A two-dimensional donor in a magnetic field: moment bounds

In effective atomic units H = ½(p + A)² − 1/r in the continuum plane, with A_φ = r and no spin. Enclose E, the lowest level that goes as e^(imφ) with m = −3.

Bounds are rounded outwards (lower ones down, upper ones up). Gaps and percentages come from the printed numbers.

The radial potential is 4.5/r² − 1/r − 3 + ½r². Without the charge, the lowest radial function is g = r³ exp(−½r²), at 1. Write E = 1 − b. Then b > 0, and dropping the r² term gives b ≤ 198/49.

The true radial function ψ is positive, so μⱼ = ∫rʲgψ dr are moments of a positive measure. Testing the equation against rʲg gives (b + j)μⱼ₊₁ = μⱼ + ½j(j + 6)μⱼ₋₁. From μ₀ = 1,
  μ₁ = 1/b
  μ₂ = (μ₁ + (7/2)μ₀)/(b + 1) = (2 + 7b)/[2b(1 + b)]
  μ₃ = (μ₂ + 8μ₁)/(b + 2) = (18 + 23b)/[2b(1 + b)(2 + b)]
  μ₄ = (μ₃ + (27/2)μ₂)/(b + 3) = (144 + 478b + 189b²)/[4b(1 + b)(2 + b)(3 + b)]
  μ₅ = (μ₄ + 20μ₃)/(b + 4) = (2304 + 3958b + 1109b²)/[4b(1 + b)(2 + b)(3 + b)(4 + b)]
  μ₆ = (μ₅ + (55/2)μ₄)/(b + 5) = (36288 + 120996b + 70088b² + 10395b³)/[8b(1 + b)(2 + b)(3 + b)(4 + b)(5 + b)]

So every Hankel determinant of the moments is positive. Each is cleared of positive factors here, and solved within the interval left so far.
  μ₀μ₂ − μ₁²: −2 + 7b² > 0, so b ≥ 0.53452.
  μ₁μ₃ − μ₂²: 28 + 22b − 80b² − 49b³ > 0, so b ≤ 0.61405.
  3×3, from μ₀ to μ₄: 96 − 72b − 1044b² − 440b³ + 2174b⁴ + 2103b⁵ + 490b⁶ > 0, so b ≥ 0.56388.
  3×3, from μ₁ to μ₅: 25056 + 94944b + 76056b² − 178104b³ − 441940b⁴ − 357830b⁵ − 121389b⁶ − 14602b⁷ > 0, so b ≤ 0.56686.
  4×4, from μ₀ to μ₆: 2426112 + 18358272b + 31062336b² − 61076928b³ − 241192800b⁴ − 180504512b⁵ + 226502792b⁶ + 533638200b⁷ + 451268128b⁸ + 206557764b⁹ + 53845107b¹⁰ + 7499184b¹¹ + 432180b¹² > 0, so b ≥ 0.56530.

To illustrate, take b a little off the final result. At b = 0.56, μ₁ to μ₄ are 1.78571, 3.38828, 6.90390 and 14.7881, and the matrix from μ₀ has pivots 1.00, 0.200 and −0.34. At b = 0.57, μ₁ to μ₅ are 1.75439, 3.34674, 6.76336, 14.5502 and 32.7828, and the matrix from μ₁ has pivots 1.75, 0.379 and −0.46. So both are excluded.

Exact root isolation continues this, with abs(b) taken at the last upper bound:
last moment | degree in b | b ≥ | b ≤ | gap/abs(b) | seconds
μ₂ | 2 | 0.5 | 4.1 | 6.4 | <0.001
μ₃ | 3 | 0.534 | 0.615 | 0.14 | 0.001
μ₄ | 6 | 0.563 | 0.615 | 0.092 | 0.003
μ₅ | 7 | 0.5638 | 0.5669 | 0.0055 | 0.003
μ₆ | 12 | 0.5653 | 0.5669 | 0.0028 | 0.007
μ₇ | 14 | 0.56530 | 0.56544 | 2.5e-4 | 0.007
μ₈ | 20 | 0.565373 | 0.565440 | 1.2e-4 | 0.01
μ₉ | 22 | 0.5653732 | 0.5653806 | 1.3e-5 | 0.02
μ₁₀ | 30 | 0.5653772 | 0.5653806 | 6.0e-6 | 0.04
μ₁₁ | 33 | 0.56537727 | 0.56537769 | 7.4e-7 | 0.04
So 0.43462231 ≤ E ≤ 0.43462273. First-order theory gives b ≈ Γ(7/2)/Γ(4) ≈ 0.5539, which understates the binding by 2.0%.